A relativistic kinetic energy with a quartic potential on the line

(a) A particle on the line has H = √(p² + M²) + V with M = 0 and V = x⁴ − |x|³/4 + x²/2 (ħ = c = 1). Enclose its lowest energy E₀.
(b) As in (a), with V = x⁴ − |x|³/4 + x².
(c) As in (a), with V = x⁴ − |x|³/4 + 9x².

Bounds are rounded outwards (lower ones down, upper ones up). Gaps and percentages come from the rounded numbers as printed.

(a) As e^(−t|p|) preserves positivity, Barta's |p| ≥ (|p|φ)/φ holds for φ > 0. On the Poisson kernel b(b² + x²)^(−1), |p| acts as −∂/∂b. Take x > 0, since all terms are even.

φ = (16/9 + x²)^(−1) gives |p| ≥ (4/3 − 3x²/4)/(16/9 + x²). With U = V + (4/3 − 3x²/4)/(16/9 + x²),
  (9x² + 16)(U − 7/10) = 9x⁶ − 9x⁵/4 + 41x⁴/2 − 4x³ − 101x²/20 + 4/5 = (x − 1/2)²(9x⁴ + 28x³/5 + 91x²/5 + 64x/5 + 16/5) + 23x⁵/20 + 113x⁴/20 ≥ 0
so E₀ ≥ 7/10 = 0.7.

Upper bound. The state ψ = e^(−a²x²/2) has ⟨H⟩ = a/√π + 3/(4a⁴) − 1/(4√π·a³) + 1/(4a²). That is least near a = 1.43, and a = 3/2 gives E₀ ≤ 3/(2√π) + 4/27 − 2/(27√π) + 1/9 = 7/27 + 77/(54√π) < 1.064.

So 0.700 ≤ E₀ ≤ 1.064, a gap of 34% of the height above M + min V (1.06). Numerically (uncertified) E₀ ≈ 1.0571. On the same scale the lower bound misses it by 34%, and the upper by 0.65%.

(b) φ = (1 + x²)^(−1) gives |p| ≥ (1 − x²)/(1 + x²). With U = V + (1 − x²)/(1 + x²),
  (x² + 1)(U − 7/8) = x⁶ − x⁵/4 + 2x⁴ − x³/4 − 7x²/8 + 1/8 = (x − 1/2)²(x⁴ + 3x³/4 + 5x²/2 + 2x + 1/2) + x³/16 ≥ 0
so E₀ ≥ 7/8 = 0.875.

Upper bound. The state ψ = e^(−a²x²/2) has ⟨H⟩ = a/√π + 3/(4a⁴) − 1/(4√π·a³) + 1/(2a²). That is least near a = 1.53, and a = 3/2 gives E₀ ≤ 3/(2√π) + 4/27 − 2/(27√π) + 2/9 < 1.175.

So 0.875 ≤ E₀ ≤ 1.175, a gap of 26% of the height above M + min V (1.17). Numerically (uncertified) E₀ ≈ 1.1732. On the same scale the lower bound misses it by 25%, and the upper by 0.15%.

(c) φ = (1/4 + x²)^(−1) gives |p| ≥ (1/2 − 2x²)/(1/4 + x²). With U = V + (1/2 − 2x²)/(1/4 + x²),
  (4x² + 1)(U − 43/25) = 4x⁶ − x⁵ + 37x⁴ − x³/4 − 147x²/25 + 7/25 = (x − 3/10)²(4x⁴ + 7x³/5 + 937x²/25 + 560x/27 + 28/9) + 4628x³/3375 + 601x²/7500 ≥ 0
so E₀ ≥ 43/25 = 1.72.

Upper bound. The state ψ = e^(−a²x²/2) has ⟨H⟩ = a/√π + 3/(4a⁴) − 1/(4√π·a³) + 9/(2a²). That is least near a = 2.54, and a = 5/2 gives E₀ ≤ 5/(2√π) + 12/625 − 2/(125√π) + 18/25 < 2.141.

So 1.720 ≤ E₀ ≤ 2.141, a gap of 20% of the height above M + min V (2.13). Numerically (uncertified) E₀ ≈ 2.1308. On the same scale the lower bound misses it by 19%, and the upper by 0.48%.